Two-electron density-matrix bounds for the H₈⁻ antiprism at 1.6 Å, (9e, 8o)

The 8 protons form a square antiprism, whose edges all have the length 1.6 Å. H is the Coulomb Hamiltonian of 9 electrons in the 8 natural orbitals of a ²B₂ CASSCF/cc-pVDZ solution. This finite model is defined by its integrals in double precision, and its lower bounds say nothing about the continuum.

Orbitals (C2v labels; main atomic weights):
1 (a₁): σ; H1/H2/H3/H4 1s 50%, H6/H8 1s 26%
2 (b₁): σ; H6/H8 1s 55%, H1/H2/H3/H4 1s 44%
3 (b₂): σ; H1/H2/H3/H4 1s 59%, H5/H7 1s 40%
4 (a₁): mixed; H1/H2/H3/H4 1s 49%, H6/H8 1s 26%
5 (b₂): σ*; H5/H7 1s 56%, H1/H2/H3/H4 1s 37%
6 (b₁): σ*; H1/H2/H3/H4 1s 54%, H6/H8 1s 44%
7 (a₁): σ*; H5/H7 1s 52%, H6/H8 1s 46%
8 (a₂): σ*

The determinant Φ with occupations |22221000⟩ and unpaired spins up lies at −3.9541 hartree. E is H's lowest doublet eigenvalue, in millihartree (mEh) from there, and −E will be called the correlation energy. How closely does each positivity condition bound E, and what does it forbid?

Energy bounds are rounded outwards (lower ones down, upper ones up). The gaps and percentages that follow come from the printed numbers, and are rounded down where marked ≥.

⟨H⟩ is linear in the one- and two-electron density matrices (the moments), so its minimum under conditions that every state obeys is a lower bound, here certified in interval arithmetic. The minimizing moments are called the optimum. With annihilators a, occupations n = a†a and their total N, ⟨B†B⟩ ≥ 0 for any linear combination B of monomials aa (D), a†a† (Q) or a†a (G). For aaa (T1) or a†aa (T2), the three-electron terms cancel in ⟨B†B + BB†⟩ ≥ 0. With S_z = S = 1/2, the sum rules are ⟨X(N↑ − 5)⟩ = ⟨X(N↓ − 4)⟩ = ⟨XS₊⟩ = 0 for X = 1 or a†a. They fix 10 ↑↑, 20 ↑↓ and 6 ↓↓ electron pairs, and 3, 12 and 6 hole pairs. The 804 distinct moments fill blocks of these sizes.
operators | A₁ | A₂ | B₁ | B₂
D, Q, ΔS_z = 0 | 18 | 14 | 16 | 16
D, Q, ΔS_z = ±1 | 5 | 7 | 8 | 8
G, ΔS_z = 0 | 36 | 28 | 32 | 32
G, ΔS_z = ±1 | 18 | 14 | 16 | 16
T1, ΔS_z = ±1/2 | 54 | 58 | 56 | 56
T1, ΔS_z = ±3/2 | 11 | 17 | 14 | 14
T2, ΔS_z = ±1/2 | 186 | 182 | 184 | 184
T2, ΔS_z = ±3/2 | 54 | 58 | 56 | 56

H couples Φ by V = 63 mEh to a function with occupations |22211010⟩ that lies Δ = 326 above it, so those two alone reach about Δ/2 − √(V² + Δ²/4) = −12. Full CI (588 ²B₂ functions) gives a state Ψ with the leading weights |22221000⟩ 0.733, |22211010⟩ 0.027, |22111101⟩ 0.020, |22210101⟩ 0.020, |21211110⟩ 0.019, |21221100⟩ 0.013 and occupations 1.946, 1.886, 1.882, 1.822, 0.965, 0.195, 0.153, 0.151. Another doublet lies only about 19 mEh higher, so an optimum may resemble a mixture of states more than Ψ. Ψ proves E ≤ −154.57 and is numerically exact, so a lower bound's gap to that is its own slack. Among cheaper upper bounds, CISD (70 functions) gives −129, CISDT (246 functions) gives −142.7 and CISDTQ (460 functions) gives −153.33, with excitations counted by orbital occupations.

In the ladder, Pauli caps each spin orbital at one electron. An eigenvalue is the least value of a condition's mean square over B with coefficients of norm 1, and the last column has those below −10⁻⁵ of the next two conditions, at each optimum.
conditions | E ≥ | gap | gap over −E | seconds | eigenvalues
D | −3437 | 3282.43 | 2124% | 0.7 | Q −2.2, G −8.2
D+Pauli | −2720 | 2565.43 | 1660% | 0.6 | Q −0.97, G −3.9
DQ | −872 | 717.43 | 464% | 0.8 | G −2.1, T1 −0.48
DG | −235.5 | 80.93 | 52% | 0.7 | Q −0.11, T1 −0.092
DQG | −210.0 | 55.43 | 36% | 0.8 | T1 −0.057, T2 −0.073
DQG+T1 | −179.3 | 24.73 | 16% | 2.0 | T2 −0.013
DQG+T2 | −160.57 | 6.00 | 3.9% | 12 | T1 −0.0033
DQG+T1+T2 | −160.10 | 5.53 | 3.6% | 12 | –

D alone lets orbital 1 [σ] hold 3.99 electrons, and Pauli closes 22% of the D gap.

The D+Pauli optimum violates Q, for example on orbitals 2 [σ] and 4 [mixed]. For B = a†₂↑a†₄↑, B†B = (1−n₂↑)(1−n₄↑) = 1 − n₂↑ − n₄↑ + n₂↑n₄↑ has the mean 0.003 in Ψ, but −0.711 in that optimum. In all, Q closes 72% of the D+Pauli gap. Imposing this inequality alone gives E ≥ −2709, or 0.6% of the gain from Q. All of Q on these 2 orbitals gives E ≥ −2697, or 1.2% of that gain.

The DQ optimum violates G, for example on orbitals 1 [σ], 4 [mixed] and 7 [σ*]. Take B₁ = a†₁↓a₇↓ and B₂ = a†₄↓a₇↓.
rounded mean of | Ψ | DQ
B₁†B₁ = (1−n₁↓)n₇↓ = n₇↓ − n₁↓n₇↓ | 0.008 | −0.185
B₂†B₂ = (1−n₄↓)n₇↓ = n₇↓ − n₄↓n₇↓ | 0.024 | −0.200
B₁†B₂ = −n₇↓a†₄↓a₁↓ | −0.009 | −0.650
The last column's −0.200 for B₂ is already impossible, and the cross term makes it worse. For B = B₁ + B₂, ⟨B†B⟩ = −0.185 − 0.200 − 2×0.650 = −1.685, against 0.014 in Ψ. In all, G closes 92% of the DQ gap. Imposing this 2×2 block alone gains next to nothing. All of G on these 3 orbitals gives E ≥ −866, or 0.9% of the gain from G.

The DG optimum violates Q, for example on orbitals 2, 3 [σ] and 7, 8 [σ*]. Take B₁ = a†₇↑a†₇↓, B₂ = a†₈↑a†₈↓, B₃ = a†₂↑a†₂↓ and B₄ = a†₃↑a†₃↓.
rounded mean of | Ψ | DG
B₁†B₁ = (1−n₇↑)(1−n₇↓) = 1 − n₇↑ − n₇↓ + n₇↑n₇↓ | 0.884 | 0.849
B₂†B₂ = (1−n₈↑)(1−n₈↓) = 1 − n₈↑ − n₈↓ + n₈↑n₈↓ | 0.886 | 0.848
B₃†B₃ = (1−n₂↑)(1−n₂↓) = 1 − n₂↑ − n₂↓ + n₂↑n₂↓ | 0.022 | 0.044
B₄†B₄ = (1−n₃↑)(1−n₃↓) = 1 − n₃↑ − n₃↓ + n₃↑n₃↓ | 0.017 | 0.034
B₁†B₂ = a₇↓a₇↑a†₈↑a†₈↓ = a†₈↑a†₈↓a₇↓a₇↑ | −0.002 | 0.037
B₁†B₃ = a₇↓a₇↑a†₂↑a†₂↓ = a†₂↑a†₂↓a₇↓a₇↑ | −0.059 | −0.157
B₁†B₄ = a₇↓a₇↑a†₃↑a†₃↓ = a†₃↑a†₃↓a₇↓a₇↑ | −0.053 | −0.143
B₂†B₃ = a₈↓a₈↑a†₂↑a†₂↓ = a†₂↑a†₂↓a₈↓a₈↑ | −0.040 | −0.159
B₂†B₄ = a₈↓a₈↑a†₃↑a†₃↓ = a†₃↑a†₃↓a₈↓a₈↑ | −0.093 | −0.159
B₃†B₄ = a₂↓a₂↑a†₃↑a†₃↓ = a†₃↑a†₃↓a₂↓a₂↑ | 0.012 | 0.007
For B = B₁ + B₂ + 3B₃ + 3B₄, the last column gives ⟨B†B⟩ = 0.849 + 0.848 + 9×0.044 + 9×0.034 + 2×0.037 − 6×0.157 − 6×0.143 − 6×0.159 − 6×0.159 + 18×0.007 = −1.109, against 0.863 in Ψ. In all, Q closes 32% of the DG gap. Imposing this 4×4 block alone gives E ≥ −234.0, or 5.9% of the gain from Q. All of Q on these 4 orbitals gives E ≥ −234.0, or 5.9% of that gain.

The DQG optimum violates T1, for example on orbitals 4 [mixed] and 5, 6 [σ*]. Take B₁ = a₆↑a₅↓a₄↑ and B₂ = a₆↓a₅↑a₄↑ (braces are anticommutators).
rounded mean of | Ψ | DQG
{B₁†, B₁} = n₄↑n₅↓n₆↑ + (1−n₄↑)(1−n₅↓)(1−n₆↑) = 1 − n₄↑ − n₅↓ − n₆↑ + n₄↑n₅↓ + n₄↑n₆↑ + n₅↓n₆↑ | 0.044 | 0.014
{B₂†, B₂} = n₄↑n₅↑n₆↓ + (1−n₄↑)(1−n₅↑)(1−n₆↓) | 0.047 | 0.006
{B₁†, B₂} = [n₄↑ + (1−n₄↑)]a†₅↓a†₆↑a₆↓a₅↑ = a†₅↓a†₆↑a₆↓a₅↑ | −0.009 | −0.033
In the last column the cross term's size exceeds the Cauchy–Schwarz limit √(0.014×0.006) = 0.009. For B = B₁ + B₂, ⟨B†B + BB†⟩ = 0.014 + 0.006 − 2×0.033 = −0.046, against 0.073 in Ψ. In all, T1 closes 55% of the DQG gap. Imposing this 2×2 block alone gains next to nothing. All of T1 on these 3 orbitals gains next to nothing.

The DQG optimum violates T2, for example on orbitals 5, 6, 7, 8 [σ*]. Take B₁ = a†₈↓a₇↑a₅↑ and B₂ = a†₈↓a₈↑a₆↑.
rounded mean of | Ψ | DQG
{B₁†, B₁} = n₅↑n₇↑(1−n₈↓) + (1−n₅↑)(1−n₇↑)n₈↓ = n₈↓ + n₅↑n₇↑ − n₅↑n₈↓ − n₇↑n₈↓ | 0.066 | 0.063
{B₂†, B₂} = n₆↑n₈↑(1−n₈↓) + (1−n₆↑)(1−n₈↑)n₈↓ | 0.010 | −0.002
{B₁†, B₂} = [(1−n₈↓) + n₈↓]a†₅↑a†₇↑a₈↑a₆↑ = a†₅↑a†₇↑a₈↑a₆↑ | 0.001 | 0.026
The last column's −0.002 for B₂ is already impossible, and the cross term makes it worse. For B = B₁ − 2B₂, ⟨B†B + BB†⟩ = 0.063 − 4×0.002 − 4×0.026 = −0.049, against 0.102 in Ψ. In all, T2 closes 89% of the DQG gap. Imposing this 2×2 block alone gains next to nothing. All of T2 on these 4 orbitals gains next to nothing.

The DQG+T1 optimum violates T2, for example on orbitals 1, 2, 3 [σ], 4 [mixed] and 5, 6 [σ*]. Take B₁ = a†₁↑a₅↓a₃↓, B₂ = a†₁↑a₆↓a₂↓, B₃ = a†₃↑a₅↓a₁↓ and B₄ = a†₁↑a₄↓a₁↓, with {B₂†, B₃} = 0.
rounded mean of | Ψ | DQG+T1
{B₁†, B₁} = (1−n₁↑)n₃↓n₅↓ + n₁↑(1−n₃↓)(1−n₅↓) = n₁↑ − n₁↑n₃↓ − n₁↑n₅↓ + n₃↓n₅↓ | 0.05940 | 0.05288
{B₂†, B₂} = (1−n₁↑)n₂↓n₆↓ + n₁↑(1−n₂↓)(1−n₆↓) | 0.03025 | 0.03985
{B₃†, B₃} = n₁↓(1−n₃↑)n₅↓ + (1−n₁↓)n₃↑(1−n₅↓) | 0.02375 | 0.02291
{B₄†, B₄} = (1−n₁↑)n₁↓n₄↓ + n₁↑(1−n₁↓)(1−n₄↓) | 0.01187 | 0.00506
{B₁†, B₂} = [(1−n₁↑) + n₁↑]a†₃↓a†₅↓a₆↓a₂↓ = a†₃↓a†₅↓a₆↓a₂↓ | −0.01315 | −0.01678
{B₁†, B₃} = −[n₅↓ + (1−n₅↓)]a†₃↑a†₃↓a₁↓a₁↑ = −a†₃↑a†₃↓a₁↓a₁↑ | −0.00668 | −0.01107
{B₁†, B₄} = [(1−n₁↑) + n₁↑]a†₃↓a†₅↓a₄↓a₁↓ = a†₃↓a†₅↓a₄↓a₁↓ | −0.00226 | −0.00881
{B₂†, B₄} = [(1−n₁↑) + n₁↑]a†₂↓a†₆↓a₄↓a₁↓ = a†₂↓a†₆↓a₄↓a₁↓ | −0.00075 | −0.00626
{B₃†, B₄} = −[n₁↓ + (1−n₁↓)]a†₁↑a†₅↓a₄↓a₃↑ = −a†₁↑a†₅↓a₄↓a₃↑ | −0.00234 | −0.00304
For B = B₁ + B₂ + B₃ + 3B₄, the last column gives ⟨B†B + BB†⟩ = 0.05288 + 0.03985 + 0.02291 + 9×0.00506 − 2×0.01678 − 2×0.01107 − 6×0.00881 − 6×0.00626 − 6×0.00304 = −0.00318, against 0.14847 in Ψ. In all, T2 closes 78% of the DQG+T1 gap. Imposing this 4×4 block alone gains next to nothing. All of T2 on these 6 orbitals gives E ≥ −179.1, or 1.0% of the gain from T2.

The optima's moments, here and above, are uncertified. In this selection, n with no arrow counts both spins, and S is an orbital's spin.
rounded mean of | Ψ | DQG+T1+T2 | DQG+T1 | DQG | DQ
n₁ | 1.946 | 1.944 | 1.947 | 1.935 | 1.513
n₂ | 1.886 | 1.873 | 1.856 | 1.842 | 1.164
n₃ | 1.882 | 1.864 | 1.849 | 1.839 | 1.166
n₄ | 1.822 | 1.803 | 1.790 | 1.785 | 1.271
n₅ | 0.965 | 0.925 | 0.814 | 0.775 | 0.981
n₆ | 0.195 | 0.246 | 0.369 | 0.422 | 0.964
n₇ | 0.153 | 0.173 | 0.188 | 0.202 | 0.970
n₈ | 0.151 | 0.171 | 0.187 | 0.199 | 0.970
a†₆↑a†₆↓a₂↓a₂↑ | −0.110 | −0.107 | −0.108 | −0.126 | −0.120
a†₆↑a†₆↓a₄↓a₄↑ | −0.097 | −0.099 | −0.100 | −0.122 | −0.041
a†₈↑a†₈↓a₃↓a₃↑ | −0.093 | −0.092 | −0.098 | −0.124 | −0.019
S₆·S₈ | −0.039 | −0.037 | −0.029 | −0.020 | 0.048
S₃·S₄ | −0.019 | −0.020 | −0.018 | −0.024 | −0.190

So −160.10 ≤ E ≤ −154.57. CISD provably holds at least 129/210.0 ≥ 61.4% of the correlation energy by DQG, and 129/160.10 ≥ 80.5% by DQG+T1+T2.